Lehmann's and Ritz's bounds from two functions for a hindered plane rotor

(a) A plane rotor has H = −d²/dθ² + V with V = (1/5) cos θ − (1/20) cos 2θ − (1/10) cos 3θ, on 2π-periodic functions and in units of its rotational constant. E₀ < E₁ < … are its levels among states even in θ. Enclose E₀ and E₁ with 2 × 2 matrices.
(b) As in (a), with V = (1/5) cos θ − (1/20) cos 2θ − (1/2) cos 3θ.
(c) As in (a), with V = (1/5) cos θ − (1/20) cos 2θ − cos 3θ.

Bounds, including those on roots, are rounded outwards (lower ones down, upper ones up). Percentage gaps come from the rounded numbers as printed.

(a) With c = cos θ ∈ [−1, 1], V = −2c³/5 − c²/10 + c/2 + 1/20.

Without V, level n is n². Since
  V + 1/4 = −2c³/5 − c²/10 + c/2 + 3/10 = (c + 2/3)²(13/30 − 2c/5) + (c/10 + 29/270) ≥ 0
min–max gives E₂ ≥ 4 − 1/4 = 15/4.

Put K = H − 15/4, and take χ₁ = 1 and χ₂ = c. Then Kχ₁ = −2c³/5 − c²/10 + c/2 − 37/10 and Kχ₂ = −2c⁴/5 − c³/10 + c²/2 − 27c/10. Averaging over the normalized measure, ⟨cⁿ⁺²⟩/⟨cⁿ⟩ = (n + 1)/(n + 2) and odd moments vanish, so ⟨c²⟩ = 1/2, ⟨c⁴⟩ = 3/8, ⟨c⁶⟩ = 5/16 and ⟨c⁸⟩ = 35/128. Then
  A₁₁ = (χ₁, Kχ₁) = ⟨−2c³/5 − c²/10 + c/2 − 37/10⟩ = −1/20 − 37/10 = −15/4
  A₁₂ = (χ₁, Kχ₂) = ⟨−2c⁴/5 − c³/10 + c²/2 − 27c/10⟩ = −3/20 + 1/4 = 1/10
  A₂₂ = (χ₂, Kχ₂) = ⟨−2c⁵/5 − c⁴/10 + c³/2 − 27c²/10⟩ = −3/80 − 27/20 = −111/80
  B₁₁ = (Kχ₁, Kχ₁) = ⟨4c⁶/25 + 2c⁵/25 − 39c⁴/100 + 143c³/50 + 99c²/100 − 37c/10 + 1369/100⟩ = 1/20 − 117/800 + 99/200 + 1369/100 = 11271/800
  B₁₂ = (Kχ₁, Kχ₂) = ⟨4c⁷/25 + 2c⁶/25 − 39c⁵/100 + 123c⁴/50 + 89c³/100 − 16c²/5 + 999c/100⟩ = 1/40 + 369/400 − 8/5 = −261/400
  B₂₂ = (Kχ₂, Kχ₂) = ⟨4c⁸/25 + 2c⁷/25 − 39c⁶/100 + 103c⁵/50 + 79c⁴/100 − 27c³/10 + 729c²/100⟩ = 7/160 − 39/320 + 237/800 + 729/200 = 6181/1600
and the overlaps are S = [[1, 0], [0, 1/2]]. A is negative definite, with determinant 8309/1600.

Write E = 15/4 − s. Ritz's det(A + sS) = 0 is 800s² − 5220s + 8309 = 0, with roots of at least 3.77009 and 2.7549. Lehmann's det(B + sA) = 0 is 6647200s² − 43397580s + 69121083 = 0, with roots of at most 3.77176 and 2.75695. The latter is Ritz's method for 1/K on the vectors Kχ, and gives lower bounds on E₀ and E₁, since K has no third negative level.

So −0.02176 ≤ E₀ ≤ −0.02009 and 0.99305 ≤ E₁ ≤ 0.99510, gaps of 0.16% and 0.20% of the numerical spacing. The uncertified numerical values are −0.021017 and 0.994117.

(b) With c = cos θ ∈ [−1, 1], V = −2c³ − c²/10 + 17c/10 + 1/20.

Without V, level n is n². Since
  V + 3/5 = −2c³ − c²/10 + 17c/10 + 13/20 = (c + 11/20)²(21/10 − 2c) + (59/4000 − c/200) ≥ 0
min–max gives E₂ ≥ 4 − 3/5 = 17/5.

Put K = H − 17/5, and take χ₁ = 1 and χ₂ = c. Then Kχ₁ = −2c³ − c²/10 + 17c/10 − 67/20 and Kχ₂ = −2c⁴ − c³/10 + 17c²/10 − 47c/20. Averaging over the normalized measure, ⟨cⁿ⁺²⟩/⟨cⁿ⟩ = (n + 1)/(n + 2) and odd moments vanish, so ⟨c²⟩ = 1/2, ⟨c⁴⟩ = 3/8, ⟨c⁶⟩ = 5/16 and ⟨c⁸⟩ = 35/128. Then
  A₁₁ = (χ₁, Kχ₁) = ⟨−2c³ − c²/10 + 17c/10 − 67/20⟩ = −1/20 − 67/20 = −17/5
  A₁₂ = (χ₁, Kχ₂) = ⟨−2c⁴ − c³/10 + 17c²/10 − 47c/20⟩ = −3/4 + 17/20 = 1/10
  A₂₂ = (χ₂, Kχ₂) = ⟨−2c⁵ − c⁴/10 + 17c³/10 − 47c²/20⟩ = −3/80 − 47/40 = −97/80
  B₁₁ = (Kχ₁, Kχ₁) = ⟨4c⁶ + 2c⁵/5 − 679c⁴/100 + 653c³/50 + 89c²/25 − 1139c/100 + 4489/400⟩ = 5/4 − 2037/800 + 89/50 + 4489/400 = 1873/160
  B₁₂ = (Kχ₁, Kχ₂) = ⟨4c⁷ + 2c⁶/5 − 679c⁵/100 + 553c⁴/50 + 173c³/50 − 969c²/100 + 3149c/400⟩ = 1/8 + 1659/400 − 969/200 = −229/400
  B₂₂ = (Kχ₂, Kχ₂) = ⟨4c⁸ + 2c⁷/5 − 679c⁶/100 + 453c⁵/50 + 84c⁴/25 − 799c³/100 + 2209c²/400⟩ = 35/32 − 679/320 + 63/50 + 2209/800 = 4789/1600
and the overlaps are S = [[1, 0], [0, 1/2]]. A is negative definite, with determinant 329/80.

Write E = 17/5 − s. Ritz's det(A + sS) = 0 is 40s² − 233s + 329 = 0, with roots of at least 3.42 and 2.404. Lehmann's det(B + sA) = 0 is 5264000s² − 31047620s + 44429457 = 0, with roots of at most 3.456 and 2.443.

So −0.056 ≤ E₀ ≤ −0.020 and 0.957 ≤ E₁ ≤ 0.996, gaps of 3.5% and 3.8% of the numerical spacing. The uncertified numerical values are −0.0335 and 0.9826.

(c) With c = cos θ ∈ [−1, 1], V = −4c³ − c²/10 + 16c/5 + 1/20.

Without V, level n is n². Since
  V + 6/5 = −4c³ − c²/10 + 16c/5 + 5/4 = (c + 11/20)²(81/20 − 4c) + (1/4)(c − 9/100)² + 457/20000 ≥ 0
min–max gives E₂ ≥ 4 − 6/5 = 14/5.

Put K = H − 14/5, and take χ₁ = 1 and χ₂ = c. Then Kχ₁ = −4c³ − c²/10 + 16c/5 − 11/4 and Kχ₂ = −4c⁴ − c³/10 + 16c²/5 − 7c/4. Averaging over the normalized measure, ⟨cⁿ⁺²⟩/⟨cⁿ⟩ = (n + 1)/(n + 2) and odd moments vanish, so ⟨c²⟩ = 1/2, ⟨c⁴⟩ = 3/8, ⟨c⁶⟩ = 5/16 and ⟨c⁸⟩ = 35/128. Then
  A₁₁ = (χ₁, Kχ₁) = ⟨−4c³ − c²/10 + 16c/5 − 11/4⟩ = −1/20 − 11/4 = −14/5
  A₁₂ = (χ₁, Kχ₂) = ⟨−4c⁴ − c³/10 + 16c²/5 − 7c/4⟩ = −3/2 + 8/5 = 1/10
  A₂₂ = (χ₂, Kχ₂) = ⟨−4c⁵ − c⁴/10 + 16c³/5 − 7c²/4⟩ = −3/80 − 7/8 = −73/80
  B₁₁ = (Kχ₁, Kχ₁) = ⟨16c⁶ + 4c⁵/5 − 2559c⁴/100 + 534c³/25 + 1079c²/100 − 88c/5 + 121/16⟩ = 5 − 7677/800 + 1079/200 + 121/16 = 6689/800
  B₁₂ = (Kχ₁, Kχ₂) = ⟨16c⁷ + 4c⁶/5 − 2559c⁵/100 + 434c⁴/25 + 1069c³/100 − 72c²/5 + 77c/16⟩ = 1/4 + 651/100 − 36/5 = −11/25
  B₂₂ = (Kχ₂, Kχ₂) = ⟨16c⁸ + 4c⁷/5 − 2559c⁶/100 + 334c⁵/25 + 1059c⁴/100 − 56c³/5 + 49c²/16⟩ = 35/8 − 2559/320 + 3177/800 + 49/32 = 3009/1600
and the overlaps are S = [[1, 0], [0, 1/2]]. A is negative definite, with determinant 509/200.

Write E = 14/5 − s. Ritz's det(A + sS) = 0 is 200s² − 925s + 1018 = 0, with roots of at least 2.82 and 1.804. Lehmann's det(B + sA) = 0 is 3257600s² − 16393460s + 19879393 = 0, with roots of at most 2.995 and 2.038.

So −0.195 ≤ E₀ ≤ −0.020 and 0.762 ≤ E₁ ≤ 0.996, gaps of 18% and 23% of the numerical spacing. The uncertified numerical values are −0.0742 and 0.9247.